Is there a gap in a qubit chain with the move 011 ↔ 110?

Each site of an infinite chain has the states |0⟩, |1⟩, and H = Σhᵢ, where hᵢ acts on 3 consecutive sites as P₁ + 2P₂, with orthogonal projectors on
P₁: |011⟩ + 3|110⟩
P₂: the span of |001⟩, |101⟩, |111⟩
Bound Δ, the infimum of the positive spectrum over all finite defects and domain walls between zero-energy states.

All bounds are rounded outwards (lower ones down, upper ones up). The percentage after “at least” comes from the printed bounds, and is rounded down.

The moves conserve the count N(1). Up to period 3, the repeating pattern on which no term acts is 0.

Upper bounds. H maps a finite defect in such patterns only to other shapes and positions of it, and any positive level among these is at least Δ (z is the Bloch phase per step, tried at ±1). A search of hundreds of defects for low levels gave these examples:
- …000 11 000… only hops, in steps of 1. On it 10H = 30 + 3z + 3z⁻¹. At z = −1 this is 12/5.
- …000 1 000… cannot move. On it H = 2.

On 4 sites, h₁+h₂ splits the strings on which it acts into connected classes:
0001 (and 4 more with this spectrum): 2
0011 0110 1100: [[21,3,0], [3,10,3], [0,3,9]]/10, characteristic polynomial (5x − 6)(20x² − 56x + 27), eigenvalues (14 − √61)/10, 6/5, (14 + √61)/10
0111 1101 (and 1 more with this spectrum): [[21,3], [3,29]]/10, eigenvalues 2, 3
1111: 4

On 5 sites, h₁+h₂+h₃ has these classes:
00001 (and 7 more with this spectrum): 2
00011 00110 01100 11000: [[21,3,0,0], [3,30,3,0], [0,3,10,3], [0,0,3,9]]/10, characteristic polynomial 50x⁴ − 350x³ + 831x² − 783x + 243, eigenvalues 0.629, 1.22, 2.02, 3.13
00101 (and 1 more with this spectrum): 4
00111 01101 11001: [[41,3,0], [3,30,3], [0,3,29]]/10, characteristic polynomial (5x − 16)(20x² − 136x + 219), eigenvalues (34 − √61)/10, 16/5, (34 + √61)/10
01011 01110 11010 (and 1 more with this spectrum): [[21,3,0], [3,30,3], [0,3,29]]/10, eigenvalues 2, 27/10, 33/10
01111 11011 11110: [[41,3,0], [3,30,3], [0,3,49]]/10, characteristic polynomial 100x³ − 1200x² + 4691x − 5946, eigenvalues 2.88, 4.17, 4.95
10111 11101: [[41,3], [3,49]]/10, eigenvalues 4, 5
11111: 6

Lower bounds. Let εₘ be the least nonzero level of m consecutive terms with open ends. Terms more than 2 apart commute, so their products are ≥ 0, and ‖h‖ ≤ 2. Squaring the block and adding its translates, as Knabe did, then gives Δ ≥ (mεₘ − 2² × 2)/(m − 2), which no length below makes positive. A semidefinite program also finds a γ for which H² − γH splits into positive m-term pieces and positive distant products, so Δ ≥ γ.
m | largest matrix | εₘ ≥ | in the class of | unknowns in the program | γ | seconds
3 | 4 | 0.6289 | 00011 | 18 | 1.99999 | 0.05
4 | 6 | 0.6291 | 000011 | – | not run | 0.02
5 | 10 | 0.6291 | 0000011 | – | not run | 0.03
6 | 15 | 0.6291 | 00000011 | – | not run | 0.05
7 | 21 | 0.6291 | 000000011 | – | not run | 0.09
8 | 35 | 0.6291 | 0000000011 | – | not run | 0.2
9 | 56 | 0.6291 | 00000000011 | – | not run | 0.3

A short certificate, checked exactly, is M = {h₂,h₃} + {h₁,h₃} + ΣᵢΣ_P aᵢ(P) g(P) Pᵢ ≥ 0, where h = Σg(P) P:
projector | g | a₁, a₂, a₃ | g − Σa
P₁ | 1 | 1, 1, −3 | 2
P₂ | 2 | 0, 0, 0 | 2
The anticommutators have total weight 1 at each distance up to 2, as in H², and farther terms commute and have products ≥ 0. So the translates of M add up to at most H² − 2H, and Δ ≥ 2. On each class of connected states on which a term acts, M is
00001 (and 7 more with this spectrum): 0
00011 00110 01100 11000: [[10,33,9,0], [33,118,57,0], [9,57,100,30], [0,0,30,90]]/100, characteristic polynomial x(10000x³ − 31800x² + 29181x − 7462), eigenvalues 0, 0.430, 0.982, 1.77
00101 (and 1 more with this spectrum): 8
00111 01101 11001: [[17,3,0], [3,10,3], [0,3,9]]/2, characteristic polynomial 4x³ − 72x² + 395x − 648, eigenvalues 3.04, 5.84, 9.12
01011 01110 11010 (and 1 more with this spectrum): [[10,33,9], [33,118,57], [9,57,90]]/100, eigenvalues 0, 49/100, 169/100
01111 11011 11110: [[850,93,9], [93,118,117], [9,117,450]]/100, eigenvalues 0.714, 4.84, 8.63
10111 11101: [[17,3], [3,25]]/2, eigenvalues 8, 13
11111: 16

The certificate meets the last defect's level, so Δ = 2 exactly. The level ε₉ ≤ 0.6292, with 41, 58, 1, ≈0, ≈0, ≈0, ≈0, ≈0, ≈0% of its energy on successive terms, lies at least 68% below Δ: the ends put it inside the bulk gap.